Local-energy lower bounds in the M = 0⁻ sector of charges −2, −1, +5 with masses 3, 1, 1 in a plane

Particles 1, 2 and 3 have charges −2, −1, +5 and masses 3, 1, 1, and move in a continuous plane, with 1/r potentials. With ħ = 1,
H = p₁²/6 + p₂²/2 + p₃²/2 − 10/r₁ − 5/r₂ + 2/r₁₂,
where r₁ and r₂ are measured from particle 3 and p₃ = −p₁ − p₂.
The M = 0⁻ sector has angular momentum 0 and odd parity under reflection. It has no s orbitals, so its continuum starts at E∞ = −50/3, the 2p energy of the pair (1, 3), whose reduced mass is 0.75. Bound the bottom E₁ of its spectrum from below without knowing any higher level, with gaps relative to the binding energy B = E∞ − E₁.

Bounds and the final range are rounded outwards (lower ends down, upper ends up). Gaps come from the printed numbers.

Barta's inequality. Every function of the sector is A times a function of r₁, r₂, r₁₂, with A = x₁y₂ − y₁x₂. Take φ = N exp(−S) with N = A, which needn't be normalizable. Writing ψ = φf gives ⟨H⟩ = ∫ |φ|² Σᵢ|∇ᵢf|²/(2mᵢ) + ⟨Hφ/φ⟩, so E₁ is at least the infimum of the local energy Hφ/φ = V + Σᵢ(ΔᵢS − |∇ᵢS|² + 2∇ᵢS·∇ᵢN/N)/(2mᵢ), as the kinetic energy annihilates N. The poles of the potential V cancel if S's slope in each distance is exactly that pair's reduced mass times its attraction, divided by ½ (in a plane) plus the order of N's zero where that pair meets, here 0.75 × 10/1.5, 0.5 × 5/1.5 and −0.75 × 2/1.5. That gives S₀ = 5r₁ + (5/3)r₂ − r₁₂ and, with θᵢ the angle at particle i,
Hφ/φ = −181/9 + (5/3) cos θ₁ + (5/3) cos θ₂ − (25/3) cos θ₃.
This is least on a straight line, since a stationary triangle would need all three cosines' coefficients to share a strict sign. With particle 1, 2 or 3 in the middle it is −256/9, −256/9 or −76/9, so E₁ ≥ −256/9. Dropping the repulsion and p₃² gives −650/9, which is worse. From above, 140 Hylleraas terms give E₁ ≤ −18.1565, which sets the scale B ≈ 1.490.

Cubic corrections. Take S = S₀ + P/(ℓ² + r₁² + r₂²) with ℓ = 1, where the cubic P leaves those slopes unchanged wherever two particles meet. Hφ/φ is concave in P, so the best P solves a convex problem. Its terms were dropped one at a time, always the one least missed on a sample of triangles. The table admits them in the reverse order, and gives the best bound so far:
term added | E₁ ≥ | gap/B
r₁₂² | −256/9 | 6.9
r₂(r₁² − r₁₂²) | −256/9 | 6.9
r₁³ | −23.87 | 3.8
r₂³ | −23.25 | 3.4
[r₁r₂(r₁ + r₂ − r₁₂) + r₁₂(r₁² + r₂²)/2] | −22.79 | 3.1
r₁(r₂² − r₁₂²) | −22.66 | 3.0
r₁₂³ | −20.68 | 1.7
r₂² | −20.53 | 1.6
r₁² | −20.18 | 1.4
r₁₂(r₁² − r₂²) | −20.17 | 1.4
With all the terms, ℓ = 0.2 gives −21.45, ℓ = 0.5 gives −20.44, ℓ = 3 gives −22.87 and ℓ = 6 gives −25.2.

Certificates. Clearing denominators turns Hφ/φ − E into a polynomial of degree 11, and its Bernstein coefficients are checked to be nonnegative on boxes of size and shape that cover all triangles, however large. With P's coefficients rounded, which can cost a little,
P = 1.75r₁₂² − 0.966r₁³ − 0.501r₂(r₁² − r₁₂²) proves E₁ ≥ −23.88;
P = 1.56r₁₂² − 2.09r₁³ − 1.4r₂³ − 1.18r₁₂³ − 1.3r₁(r₂² − r₁₂²) − 1.9r₂(r₁² − r₁₂²) + 2.25[r₁r₂(r₁ + r₂ − r₁₂) + r₁₂(r₁² + r₂²)/2] proves E₁ ≥ −20.71;
P = 0.676r₁² + 0.365r₂² + 1.42r₁₂² − 2.03r₁³ − 1.3r₂³ − 0.975r₁₂³ − 1.04r₁(r₂² − r₁₂²) − 1.66r₂(r₁² − r₁₂²) + 1.84[r₁r₂(r₁ + r₂ − r₁₂) + r₁₂(r₁² + r₂²)/2] proves E₁ ≥ −20.21. On a few triangles, the local energy of S₀ compares as follows with that for the last P, whose three parts use the unrounded slopes:
r₁, r₂, r₁₂ | Hφ/φ for S₀ | S's three slopes | V | terms linear in S | quadratic term | Hφ/φ
0.3, 0.6, 0.6 | −20.3 | 4.95, 1.41, 0.589 | −38.33 | 40.47 | −21.29 | −19.15
0.3, 0.6, 0.9 | −8.4 | 4.95, 1.61, 0.810 | −39.4444 | 40.5100 | −14.0234 | −12.9578
0.3, 1.5, 1.2 | −28.4 | 5.04, 0.293, 1.17 | −35.0 | 35.9 | −17.8 | −16.9
0.6, 0.3, 0.3 | −28.4 | 4.27, 1.78, −0.0726 | −26.7 | 31.5 | −22.9 | −18.1
0.9, 1.2, 1.5 | −17.8 | 3.91, 1.01, 1.01 | −13.944 | 10.127 | −13.540 | −17.357
1.2, 1.5, 0.3 | −28.4 | 4.32, 1.19, −0.379 | −5.0 | 7.5 | −19.2 | −16.7
1.5, 0.6, 1.2 | −24.5 | 2.87, 2.01, 0.683 | −13.3 | 14.8 | −13.8 | −12.3
1.8, 2.4, 3 | −17.8 | 3.62, 1.00, 0.766 | −7.0 | 4.4 | −11.3 | −13.9

What holds the cubic bound down at ℓ = 1. The dual optimum (uncertified) is a distribution over the triangles where Hφ/φ is least. Each row merges nearby triangles and shows the heaviest:
weight | r₁, r₂, r₁₂
57% | 0.39, 1.09, 1.21
13% | 0.225, 0.551, 0.326 (flat)
9% | infinitely large, as 1.00 : 1.00 : ≈ 0 (flat)
8% | 0.333, 0.333, ≈ 0 (flat)
6% | infinitely large, as ≈ 0 : 1.00 : 1.00 (flat)
4% | 0.468, ≈ 0, 0.468 (flat)
3% | all others

Higher degrees. Take S = S₀ + P/(ℓ² + r₁² + r₂²)ⁿ, with P of degree 2n + 1 and ℓ from a coarse scan:
n | coefficients | ℓ | E₁ ≥ | gap/B | seconds
1 | 10 | 1 | −20.17 | 1.4 | 2
2 | 40 | 0.5 | −18.336 | 0.12 | 10
3 | 98 | 0.5 | −18.1782 | 0.015 | 80
So −18.1782 ≤ E₁ ≤ −18.1565. The binding energy lies between 1.4898 and 1.5116.